A wire with eight sharp bends

A hard-walled strip of width 1 has mitred corners. Its centre line comes from infinity, turns 120° left at A, runs 1.5, turns 30° left at B, runs 1, turns 90° right at C, runs 1, turns 45° left at D, runs 3.5, turns 105° right at E, runs 3, turns 30° left at F, runs 1, turns 45° left at G, runs 1, turns 75° right at H, and goes on for ever. Bound the eigenvalues λₙ of −∇² below the continuum's edge π².

Bounds are rounded outwards (lower ones down, upper ones up). Gaps and binding energies come from the printed numbers.

A 60° sector of radius 2 fits into the outer corner at A, out to the inner corner. The first zero of J₃ is below 6.381, so λ₁ ≤ (6.381/2)² ≤ 10.18, too high to show binding.

Let the two leads start 1/4 beyond the first and last inner corners. Cut each lead off. A hard wall at the cut raises the levels. A Robin wall with the coefficient κ = √(t − ε), where t is that lead's threshold, can only lower any level that lies below the energy ε. With ε at the edge, finite elements (Lehmann–Goerisch from below, Ritz from above) bracket the count:

lead kept, in widths | Robin levels ≥ | hard levels ≤ | count | time
0 | 7.468, 8.640, 9.063, 9.176, 10.47 | 8.435, 8.645, 9.319, 9.959 | 3 to 4 | 0.8 s
1/2 | 7.766, 8.641, 9.185, 9.242, 10.42 | 8.001, 8.643, 9.226, 9.673, 10.66 | 4 | 0.6 s
3/2 | 7.864, 8.641, 9.195, 9.359, 10.31 | 7.887, 8.643, 9.205, 9.460, 10.52 | 4 | 0.7 s

Putting ε at each level gives the lower bounds below, and trial tails that decay at the rate κ give the upper ones. Binding is the edge minus the upper bound.

n | κ | lower | upper | binding/edge | gap/binding
1 | 1.41 | 7.863 | 7.878 | 20.2% | 0.75%
2 | 1.107 | 8.64230 | 8.64257 | 12.4% | 0.022%
3 | 0.8179 | 9.19980 | 9.20028 | 6.78% | 0.072%
4 | 0.6822 | 9.40347 | 9.40397 | 4.72% | 0.11%

The earlier Robin levels give the slightly better λ₁ ≥ 7.864.

By these tables, exactly four levels lie below the edge. By the same method, a lone bend has its lowest level in [9.8597, 9.8599] at 30°, [9.8208, 9.8210] at 45°, [9.5159, 9.5166] at 75°, [9.1690, 9.1702] at 90°, [8.6429, 8.6454] at 105° and [7.9131, 7.9186] at 120°. So by the upper bounds λ₁ binds 1.02 times as strongly as the sharpest bend alone. The table gives the trial probabilities (uncertified).

n | AB | BC | CD | DE | EF | FG | GH | both ends
1 | 47.3% | 4.1% | 1.3% | 0.2% | <0.1% | <0.1% | <0.1% | 47.1%
2 | <0.1% | 0.1% | 0.2% | 49.9% | 49.6% | 0.2% | <0.1% | <0.1%
3 | 3.7% | 31.8% | 41.7% | 16.7% | 0.8% | <0.1% | <0.1% | 5.3%
4 | <0.1% | <0.1% | <0.1% | 0.4% | 5.1% | 16.4% | 35.9% | 42.2%